Barta's bound for the XXZ model on a 12-site fragment of the face-centred cubic lattice

For 12 spins 1/2, H = Σ (−SᵢˣSⱼˣ − SᵢʸSⱼʸ + 2 SᵢᶻSⱼᶻ) over 16 bonds: 1–2, 1–3, 2–3, 3–5, 3–6, 4–5, 4–7, 5–7, 6–8, 6–9, 7–10, 8–9, 8–10, 10–11, 10–12, 11–12. Bound the lowest energy E with total Sᶻ = 0, and the step from E to the lowest energy with Sᶻ = 1.

Bounds are rounded outwards (lower ones down, upper ones up) unless marked “about”, and the stars' minima are rounded down. Errors and the step's range come from the printed bounds.

Every exchange element is −1/2, though the graph has odd loops, so E ≥ min Hψ/ψ for any ψ > 0 on the 924 configurations with 6 spins down. If a counts antiparallel bonds, ψ = 1 has Hψ/ψ = 8 − 1.5a. As a is at most 12 and averages 16×2×6×6/(12×11) = 96/11, −10 ≤ E ≤ −5.090.

Take ψ = tᵃ with t = 1.49. Exchanging an antiparallel bond's spins adds −½t^(the change in a) to the diagonal energy. The worst configuration at each a:
a | configurations | down spins of the worst | Hψ/ψ
12 | 36 | {1,5,6,7,8,11} | −4 − ½(2 + 8t⁻¹ + 2t⁻²) ≥ −8.135
11 | 120 | {1,4,5,6,8,11} | −3 − ½(2t + 4 + 4t⁻¹ + t⁻²) ≥ −8.058
10 | 216 | {1,4,6,7,9,11} | −2 − ½(4t + 6) ≥ −7.980
9 | 176 | {1,4,6,7,8,10} | −1 − ½(3t² + 3t + 2 + t⁻¹) ≥ −7.901
8 | 126 | {1,2,4,7,8,10} | −½(6t² + 2t) ≥ −8.151
7 | 120 | {1,4,5,7,8,10} | 1 − ½(t³ + 3t² + t + 2) ≥ −5.730
6 | 88 | {1,2,4,5,7,9} | 2 − ½(t⁵ + 3t + 2) ≥ −4.907
5 | 32 | {3…7,9} | 3 − ½(t⁵ + 3t² + t) ≥ −4.748
4 | 6 | {4…9} | 4 − ½(4t³) ≥ −2.616
2 | 4 | {1…5,7} | 6 − ½(2t⁵) ≥ −1.344
So E ≥ −8.151. Raising t worsens the row a = 8, and lowering it a = 12. Numerically, those values of a hold 0.94% and 31% of the true state's weight.

For comparison, a star of d bonds with Sᶻ = m has its lowest level at −Δ/4 − ½√((d+1)²/4 + (Δ² − 1)m²) if |m| ≤ (d − 1)/2, where Δ = 2 is the zz coupling. Its polarized states, at Δd/4, lie higher. H is half the sum of the stars of 2, 3 and 4 bonds around every site, with the minima −0.5 − ½√(1.5² + 3×0.5²), −0.5 − ½√(2² + 3×1²) and −0.5 − ½√(2.5² + 3×1.5²), so E ≥ ½(−6×1.367 − 4×1.823 − 2×2.303) = −10.05.

The eigenvector certifies −7.49020 ≤ E ≤ −7.49019. Barta's and Rayleigh's bounds, each optimized, with parameters counted after symmetry and errors relative to that upper end:
  tᵃ (1 parameter): −8.138 (8.6%) and −7.215 (3.7%)
  a factor per bond (5 parameters): −7.959 (6.3%) and −7.411 (1.1%)
  + pairs at distance 2 (9 parameters): −7.691 (2.7%) and −7.473 (0.23%)
  + all pairs (13 parameters): −7.609 (1.6%) and −7.4828 (0.099%)
Rayleigh's best t is about 1.666, and at its unrounded value Barta's bound is about −10.0.

With 5 spins down, such functions give [−7.383, −7.141]. So by them alone the step lies between −7.383 + 7.4828 = 0.0998 and −7.141 + 7.609 = 0.468. That sector's eigenvector certifies [−7.15663, −7.15662], and the two eigenvectors narrow the difference to [0.33356, 0.33358].